Bounds on the spin states of a triangle of two-orbital ions with eight electrons

The cluster has six orbitals and eight electrons, with model parameters in eV:
- ions A, B and C: orbitals a and b at ε = 0; U = 1.5, J = 0.3
Each atom has Σ εᵢnᵢ + U Σ nᵢ↑nᵢ↓, plus Kanamori's (U − 5J/2)nᵢnⱼ − 2J Sᵢ·Sⱼ + J(c†ᵢ↑c†ᵢ↓cⱼ↓cⱼ↑ + h.c.) for each pair of its orbitals. The hopping −t Σσ (c†ᵢσ cⱼσ + h.c.) has t = 0.6 for A(a)–B(a), B(a)–C(a) and A(a)–C(a); t = 0.3 for A(b)–B(b), B(b)–C(b) and A(b)–C(b).

E(S) is this finite model's lowest energy with total spin S, measured from 6.6 eV, the rounded minimum without hopping. Which spin is lowest, and how much of the Hilbert space does a proof need?

Bounds are rounded outwards (lower ones down, upper ones up, after a tiny safety margin that can shift even round values). Unless stated otherwise, differences and percentages come from the printed numbers, and those marked ≤ are rounded up.

Write n(s) for an atom with n electrons and spin s. The atomic multiplets used below are
- A, B and C: 0(0) at 0; 1(1/2) at 0; 2(1) at 0.6; 2(0) at 1.2 and 1.8; 3(1/2) at 3; 4(0) at 6

Sort the states of spin S into classes by the multiplet on each atom, merging classes that differ by a symmetry of the bond pattern. If a state's parts have lengths xₖ, then ⟨H⟩ ≥ Σ fₖxₖ² − 2Σ τₖₗxₖxₗ, where fₖ is class k's atomic energy and τₖₗ, for l < k, is the norm of the hopping between two classes. So this comparison matrix's lowest eigenvalue bounds E(S) from below. H also conserves the parity of the electron count in each of {A(a), B(a), C(a)} and {A(b), B(b), C(b)}, so each parity sector can have its own matrix, and E(S) is at least the least of their bounds. Numerically a lowest state lies in (even, even) for S = 0 and 2 and (odd, odd) for S = 1. There the matrix has nine classes for S = 0, six classes for S = 1 and two classes for S = 2. Hopping within a class lowers f by the amount shown.

class | A B C | f | τ to earlier rows, S = 0 | τ to earlier rows, S = 1 | τ to earlier rows, S = 2 | x² at the bound, S = 2 | true weight
1 | 3(1/2) 3(1/2) 2(1) | 0 | 0.450 within | 0.600 within | 0.900 within | 0.754 | 0.754
2 | 3(1/2) 3(1/2) 2(0) | 0.6 | 1.13 to 1, 0.900 within | 0.949 to 1, 0.450 within | no such state | – | –
3 | 4(0) 2(1) 2(1) | 0.6 | 1.27 to 1 | no such state | 1.27 to 1 | 0.246 | 0.246
4 | 3(1/2) 3(1/2) 2(0) | 1.2 | 0.822 to 1, 0.671 to 2, 0.600 within | 0.671 to 1, 0.593 to 2, 0.450 within | no such state | – | –
5 | 4(0) 2(1) 2(0) | 1.2 | no such state | 0.949 to 1, 0.900 to 2 | no such state | – | –
6 | 4(0) 2(0) 2(0) | 1.8 | 1.34 to 2 | no such state | no such state | – | –
7 | 4(0) 2(1) 2(0) | 1.8 | no such state | 0.949 to 1, 0.900 to 4 | no such state | – | –
8 | 4(0) 2(0) 2(0) | 2.4 | 0.949 to 2, 0.949 to 4 | no such state | no such state | – | –
9 | 4(0) 3(1/2) 1(1/2) | 2.4 | 0.822 to 1, 0.671 to 2, 1.16 to 3, 0.600 to 4, 0.900 to 6, 0.949 to 8, 0.600 within | 0.849 to 1, 0.671 to 2, 0.474 to 4, 0.900 to 5, 0.900 to 7, 0.600 within | no such state | – | –
10 | 4(0) 2(0) 2(0) | 3 | 1.34 to 4, 0.671 to 9 | no such state | no such state | – | –
11 | 4(0) 4(0) 0(0) | 5.4 | 1.34 to 9 | no such state | no such state | – | –

With their entries unrounded, the matrices' lowest eigenvalues are at least −3.2957, −2.8262 and −1.6274. Next, keep all states below a cut in f. Alone they give an upper bound. Keeping their coupling to the rest, whose own block is replaced by floors from its comparison matrix, gives a lower bound. For S = 2 the cuts keep 15 and 15 of 15 states. The last row is a verified diagonalization, and the others took 0.1 s in all.

method | E(0) | E(1) | E(2)
classes by charge alone | ≥ −2.715 | ≥ −2.340 | ≥ −1.628
classes by multiplet | ≥ −3.432 | ≥ −3.264 | ≥ −1.628
classes by multiplet and parity | ≥ −3.296 | ≥ −2.866 | ≥ −1.628
cut at 1 eV | [−2.225, −1.166] | [−1.863, −1.220] | [−1.628, −1.627]
cut at 3 eV | [−1.349, −1.348] | [−1.476, −1.475] | [−1.628, −1.627]
all states | [−1.3486, −1.3485] | [−1.4756, −1.4755] | [−1.6274, −1.6273]

For S = 2 the multiplet bound in the sector shown is tight to 10⁻⁶ eV before rounding. Finer classes needn't help: for S = 0 and 1, splitting the charge classes by multiplet lowers the bound. The ground state is a quintet, and the triplet is 151.7 to 151.9 meV higher. Given its upper bound, the rows down to the cut at 3 eV already exclude the other spins shown. Comparing the bounds by multiplet and parity with each other would wrongly favour S = 0.

With every hopping scaled, the bound by multiplet and parity and a numerical eigenvector give these brackets.

factor | E(0) | E(1) | E(2) | width/|E(2)|
0.25 | [−0.446, −0.179] | [−0.443, −0.239] | [−0.33347, −0.33346] | ≤0.01%
0.5 | [−1.284, −0.509] | [−1.177, −0.578] | [−0.75001, −0.74999] | ≤0.01%
1.5 | [−5.436, −2.375] | [−4.637, −2.474] | [−2.51875, −2.51874] | ≤0.01%
2 | [−7.616, −3.527] | [−6.472, −3.496] | [−3.41425, −3.41424] | ≤0.01%